The Neumann gap of a polyomino of 21 squares

· · · · · A ·
B C · D E F G
H I J K L M N
O P Q R S T ·
U · · · · · ·

With ∂ψ/∂n = 0 on the boundary of these 21 unit squares, the continuum −∇² has λ₁ = 0. Bound λ₂. Where is its eigenfunction steepest?

Bounds are rounded outwards (lower ones down, upper ones up). Widths come from the printed bounds.

Let m be the mean of ψ on a square. Over adjacent pairs, Σ(m − m′)² ≤ ∫|∇ψ|², and the variance within the squares is at most ∫|∇ψ|²/π². Adding the variances between and within them gives 1/λ₂ ≤ 1/a + 1/π², where a is the gap of the squares' graph Laplacian.

Dropping BH, EL, FM, GN, HO, IP, JQ, LS and MT leaves a tree. Join every pair of squares by its path. By Cauchy–Schwarz, 21/a is at most the largest total length of the paths through one link.

link | smaller side | sizes | each side's summed distances to it | total length
KR | OPQRSTU | 7, 14 | 13, 33 | 7×14 + 14×13 + 7×33 = 511
DK | ADEFG | 5, 16 | 9, 39 | 5×16 + 16×9 + 5×39 = 419
JK | BCHIJ | 5, 16 | 8, 40 | 5×16 + 16×8 + 5×40 = 408
DE | AEFG | 4, 17 | 5, 55 | 4×17 + 17×5 + 4×55 = 373
QR | OPQU | 4, 17 | 6, 50 | 4×17 + 17×6 + 4×50 = 370
IJ | BCHI | 4, 17 | 4, 56 | 4×17 + 17×4 + 4×56 = 360
PQ | OPU | 3, 18 | 3, 67 | 3×18 + 18×3 + 3×67 = 309
EF | AFG | 3, 18 | 2, 72 | 3×18 + 18×2 + 3×72 = 306
KL | LMN | 3, 18 | 3, 47 | 3×18 + 18×3 + 3×47 = 249
OP | OU | 2, 19 | 1, 85 | 2×19 + 19×1 + 2×85 = 227
CI | BC | 2, 19 | 1, 74 | 2×19 + 19×1 + 2×74 = 205
LM | MN | 2, 19 | 1, 65 | 2×19 + 19×1 + 2×65 = 187
RS | ST | 2, 19 | 1, 57 | 2×19 + 19×1 + 2×57 = 171
OU | U | 1, 20 | 0, 104 | 20 + 104 = 124
BC | B | 1, 20 | 0, 93 | 20 + 93 = 113
AF | A | 1, 20 | 0, 91 | 20 + 91 = 111
FG | G | 1, 20 | 0, 91 | 20 + 91 = 111
MN | N | 1, 20 | 0, 84 | 20 + 84 = 104
HI | H | 1, 20 | 0, 76 | 20 + 76 = 96
ST | T | 1, 20 | 0, 76 | 20 + 76 = 96

So a ≥ 3/73 and λ₂ ≥ 0.0409. The full Laplacian has the diagonal (1, 2, 2, 2, 3, 4, 2, 3, 4, 3, 4, 4, 4, 2, 3, 3, 3, 3, 3, 2, 1). With 0.128 taken off it, the pivots are 0.872, 1.87, 1.34, 1.87, 2.34, 2.30, 1.44, 2.12, 2.20, 2.42, 2.77, 2.75, 2.68, 0.451, 2.16, 1.45, 1.14, 0.680, −1.73, 5.43, 0.0088. Only S's is negative, so a > 0.128 and λ₂ ≥ 0.126. From above, try a bilinear ψ with these corner values:

  ·   ·   ·   ·   · −20 −20   ·
 22  21  20  −8 −10 −17 −20 −21
 22  20  15  −1  −9 −15 −19 −20
 22  20  12   2  −7 −13 −17 −20
 23  21  12   3  −6 −13 −15   ·
 24  24   ·   ·   ·   ·   ·   ·

Summed from A to U, ∫|∇ψ|² = (36 + 16 + 124 + 282 + 268 + 88 + 12 + 24 + 276 + 1050 + 472 + 240 + 120 + 34 + 30 + 436 + 544 + 492 + 256 + 64 + 34)/6 = 2449/3, ∫ψ² = (13356 + 16264 + 13054 + 1896 + 5986 + 11386 + 14406 + 15888 + 10236 + 2280 + 742 + 4476 + 9276 + 13012 + 16656 + 9724 + 2164 + 390 + 3550 + 7600 + 19060)/36 = 95701/18 and ∫ψ = 1/4. Without its mean, ψ gives λ₂ ≤ 0.154. On triangles of diameter h, Crouzeix–Raviart elements with Liu's correction, and conforming linear ones, give these lower and upper bounds:

h | edges | lower | upper | width/upper | time
1 | 139 | 0.135 | 0.154 | 12% | 7 ms
1/2 | 530 | 0.1402 | 0.1476 | 5.0% | 10 ms
1/4 | 2068 | 0.1422 | 0.1452 | 2.1% | 30 ms
1/8 | 8168 | 0.1431 | 0.1443 | 0.83% | 0.3 s (also bounding λ₃ to λ₆)

As the last mesh also gives λ₃ ≥ 0.647, the level is simple. An accurate trial state spends these percentages of its kinetic energy in each square, uncertified:

 ·  ·  ·  ·  ·  1  ·
<1  2  ·  4  4  2 <1
 1  7 19 12  5  3  1
 2  8 12 10  5  1  ·
 1  ·  ·  ·  ·  ·  ·

J, K and Q take 43% of it, on 14% of the area.